Charge transfer with four strictly correlated electrons on 7 sites of a simple cubic lattice

A finite lattice model has four electrons, at most one per site. The sites are A (1,0,0), B (0,1,0), C (1,1,0), D (0,2,0), E (1,2,0), F (1,1,1), G (1,1,2). The softened Coulomb pair energy 180/(r + 2) is rounded to w = 60, 53, 48, 45, 42, 40 at squared distances r² = 1, 2, 3, 4, 5, 6. For 0 ≤ x ≤ 0.6 the mean occupations are ρ = A 1 − x, B 0.3 + x, C 0.75, D 0.4 + x, E 1 − x, F 0.35, G 0.2. A plan is a mixture of configurations (lists of occupied sites) with these means, and V(x) is the least mean repulsion of any plan.

The pair energies are
   B  C  D  E  F  G
A 53 60 42 45 53 42
B    60 60 53 53 42
C       53 60 60 45
D          60 48 40
E             53 42
F                60

Lower bounds. For a potential u on the sites, let c be the least of repulsion minus summed u over the 35 configurations. Averaging over a plan gives V(x) ≥ c + Σ u_i ρ_i(x), a line of slope u_B + u_D − u_A − u_E. Each u below is optimal at the stated x, and a configuration that attains c is in brackets.
1. At x = 0, u = (29, 37, 58, 26, 41, 37, 0) has c = 331 − 165 = 166 (ABCE) and Σuρ = 147.95 − 7x, so V ≥ 313.95 − 7x.
2. At x = 0.6, u = (28, 54, 61, 44, 46, 34, 0) has c = 328 − 187 = 141 (ABCD) and Σuρ = 165.45 + 24x, so V ≥ 306.45 + 24x.
3. Lines 1 and 2 cross at x ≈ 0.24, where u = (28, 46, 54, 36, 38, 34, 0) has c = 328 − 164 = 164 (ABCD) and Σuρ = 146.6 + 16x, so V ≥ 310.6 + 16x.
4. Lines 1 and 3 cross at x ≈ 0.15, where u = (29, 37, 55, 26, 38, 34, 0) has c = 331 − 159 = 172 (ABCE) and Σuρ = 141.65 − 4x, so V ≥ 313.65 − 4x.
5. Lines 2 and 3 cross at x ≈ 0.52, where u = (28, 47, 54, 37, 39, 34, 0) has c = 328 − 166 = 162 (ABCD) and Σuρ = 148.3 + 17x, so V ≥ 310.3 + 17x.
6. Lines 3 and 4 cross at x ≈ 0.15, where u = (29, 46, 55, 35, 38, 34, 0) has c = 328 − 165 = 163 (ABCD) and Σuρ = 147.95 + 14x, so V ≥ 310.95 + 14x.

Upper bounds. At both ends, and wherever the highest line changes, a plan attains it:
x = 0: 0.4 ACDE + 0.25 ABEF + 0.2 ACEG + 0.1 ACEF + 0.05 ABCE costs 0.4·320 + 0.25·310 + 0.2·294 + 0.1·331 + 0.05·331 = 313.95.
Lines 1 and 4, x = 0.3/3 = 0.1: 0.4 ACDE + 0.25 ABEF + 0.1 ACDF + 0.1 ACEG + 0.1 BCEG + 0.05 ABCE costs 0.4·320 + 0.25·310 + 0.1·316 + 0.1·294 + 0.1·302 + 0.05·331 = 313.25.
Lines 4 and 6, x = 2.7/18 = 0.15: 0.4 ACDE + 0.25 ABEF + 0.15 BCEG + 0.1 ACDF + 0.05 ABCE + 0.05 ACDG costs 0.4·320 + 0.25·310 + 0.15·302 + 0.1·316 + 0.05·331 + 0.05·282 = 313.05.
Lines 6 and 3, x = 0.35/2 = 0.175: 0.4 ACDE + 0.25 ABEF + 0.175 BCEG + 0.1 ACDF + 0.05 ABCD + 0.025 ACDG costs 0.4·320 + 0.25·310 + 0.175·302 + 0.1·316 + 0.05·328 + 0.025·282 = 313.4.
Lines 3 and 5, x = 0.3: 0.4 ACDE + 0.25 ABEF + 0.15 BCDG + 0.1 BCDF + 0.05 ABCD + 0.05 BCEG costs 0.4·320 + 0.25·310 + 0.15·300 + 0.1·334 + 0.05·328 + 0.05·302 = 315.4.
Lines 5 and 2, x = 3.85/7 = 0.55: 0.35 BCDF + 0.25 ABDE + 0.15 ACDE + 0.15 BCDG + 0.05 ABCD + 0.05 BCEG costs 0.35·334 + 0.25·313 + 0.15·320 + 0.15·300 + 0.05·328 + 0.05·302 = 319.65.
x = 0.6: 0.35 BCDF + 0.25 ABDE + 0.2 BCDG + 0.1 ACDE + 0.05 ABCD + 0.05 BCDE costs 0.35·334 + 0.25·313 + 0.2·300 + 0.1·320 + 0.05·328 + 0.05·346 = 320.85.
Mixing neighbouring plans attains it in between, so V is exact throughout. Its greatest sag below its end-to-end chord is 2.63, and relative to that the largest gap was 84% with 2 lines, 8.3% with 3 or 4 and 1.7% with 5.

At a kink two potentials are optimal, so their difference stops a combination of counts n from fluctuating:
x | slope | in every optimal plan
0.1 | −7 → −4 | n(CEF) = 2
0.15 | −4 → 14 | n(BD) = 1
0.175 | 14 → 16 | n(D) − n(AC) = −1
0.3 | 16 → 17 | n(BDE) = 2
0.55 | 17 → 24 | n(AFG) = 1
For any bias b between −4 and 14, V(x) − bx is least at x = 0.15.